Delsarte–Yudin and Cohn–Woo three-point bounds for 20 axes on ℝP⁵ with the Yukawa repulsion exp(−1.5r)/r

N = 20 undirected axes in ℝ⁶ act as classical particles. Two at an angle θ have the distance r = sin θ. The energy E sums exp(−1.5r)/r over all 190 pairs, and E₀ is its minimum.

Bounds are rounded outwards (lower ones down, upper ones up). The percentages that pairs and triples leave or close come from the printed bounds, and shares of the slack are rounded so that they add up.

Write exp(−1.5r)/r as f(t), with t = cos²θ. The zonal polynomials of ℝP⁵ are P₁ = (6t − 1)/5, P₂ = (80t² − 48t + 3)/35, P₃ = (112t³ − 120t² + 30t − 1)/21, P₄ = (2304t⁴ − 3584t³ + 1680t² − 240t + 5)/165, … By the addition theorem, each structure factor S_k = 1 + (1/10) Σ_pairs P_k(t) is a sum of squares. For h = Σ c_k P_k,
E = 200 c₀ − 10 h(1) + Σ_pairs (f − h) + 10 Σ_(k≥1) c_k S_k,
so E₀ ≥ 200 c₀ − 10 h(1) if h ≤ f and c₁, c₂, … ≥ 0.

Where should h touch f? The uniform moments are ⟨t^j⟩ = 1/6, 1/16, … If S₁ to S_m vanished, a particle's 19 partners would have Σ t^j = 20⟨t^j⟩ − 1 = 7/3, 1/4, … up to j = m. Rule m, the Gauss or Radau quadrature for these sums, puts w partners at each root t of a polynomial. As f's derivatives are nonnegative, its Hermite interpolant there is an h ≤ f. Each has c_k ≥ 0, and proves E₀ ≥ 10 Σ w f. The last column is the rule's own 1 + Σ w P_(m+1)(t), which no real configuration can make negative. All entries are calculated from the unrounded t and w.
m | polynomial | t (w) | f(t) | lower bound | S_(m+1)
1 | 57t − 7 | 0.123 (19) | 0.2620 | 49.782 | 0.084
At m = 2 the rule needs w = −2.8 at t = 0. Rule 1 has S₃ = 2.0, S₄ = 0.40, S₅ = 1.2, S₆ = 1.1, S₇ = 0.79, and nothing negative up to k = 12, so by duality those degrees add nothing.

The tangent at t = 0.12 is, to 5 decimals,
h = 0.26101 + 0.35698(t − 0.12)
= 0.21817 + 0.35698t
= 0.27767 + 0.29748 P₁.
Here f − h = (t − 0.12)² f⁽²⁾(ξ)/2 ≥ 0, h(1) = 0.57515 and E₀ ≥ 49.78.

Rule 1 needs equiangular axes with Σ_z (x·z)(z·y) = (10/3) x·y. Among the 18 triangles on a pair, positive minus negative products of cosines would number (4/3)/√t = 3.8048, so 10.9024 would be positive, which isn't an integer. About one particle, each of its partners would see others at azimuthal cosines 0.259 (×10.902), −0.539 (×7.098), so (from the unrounded values) their structure factors on S⁴ would start 0, 0, 0.13, 0.06, 2.55, 1.66, −0.18, first negative at k = 7.

For three distinct particles x, y, z let u = x·y, v = x·z, p = y·z − uv and q = (1 − u²)(1 − v²). The zonal polynomials of the azimuths about x become Q₀ = 1, Q₁ = p, Q₂ = (5p² − q)/4, Q₃ = (7p³ − 3pq)/4, Q₄ = (21p⁴ − 14p²q + q²)/8, Q₅ = (33p⁵ − 30p³q + 5pq²)/8, … Averaged over triples, for i, j of the parity of k, M_k[i, j] = 18⟨u^i v^j Q_k⟩ + ⟨u^(i+j) (1 − u²)^k⟩ is positive semidefinite, by the same addition theorem, and the Gram determinant requires q ≥ p². A semidefinite program adds this up to total degree D, and interval arithmetic verifies its bound.
D | moments | nearest shells t (w) with w > 0.06, uncertified | lower bound | seconds
8 | 14 | 0.12 (19) | no gain | 0.3
12 | 33 | 0.12 (19) | no gain | 0.4
16 | 63 | 0 (0.8), 0.12 (3.2), 0.13 (15) | 49.8272 | 1.9
20 | 107 | 0.002 (0.8), 0.13 (18.2) | 49.8274 | 3.8

The best of 1000 numerical descents has, numerically, 2 kinds of site (16 + 4). Its pairs lie at t = 0 (×6), 0.044 (×8), 0.091 (×64), 0.151 (×64), 0.156 (×48), where f = 0.2231, 0.2360, 0.2511, 0.2725, 0.2744 (at the unrounded t). Its verified energy gives 49.8274 ≤ E₀ ≤ 49.9139. Random positions average 58.558, so the correlation energy (the amount that the upper bound saves) is 8.644. Pairs alone leave 1.5% of the correlation energy. Triples close 0% of that at D = 8, 0% at D = 12, 34.3% at D = 16 and 34.4% at D = 20, leaving 1.0%.

At D = 16 the gain over pairs (uncertified) falls to 63% without M₁ and 92% without M₂. It stays above 95% without any one of q ≥ p², M₀, M₃, M₄ and M₅. These tests don't cover the other constraints. At D = 20, S₁ to S₃ are 0, 0.11, 1.9 in the relaxed optimum (where 0 means under 10⁻⁴) and 0.0054, 0.15, 1.9 in the trial. On the trial, the certificate's slack comes from M₇ (30%), M₁ (26%), penalized triangles (25%), M₂ (16%) and smaller terms (3%). No pair's slack can exceed the gap, so interval bounds on it show that a ground state has every r ≥ 0.23.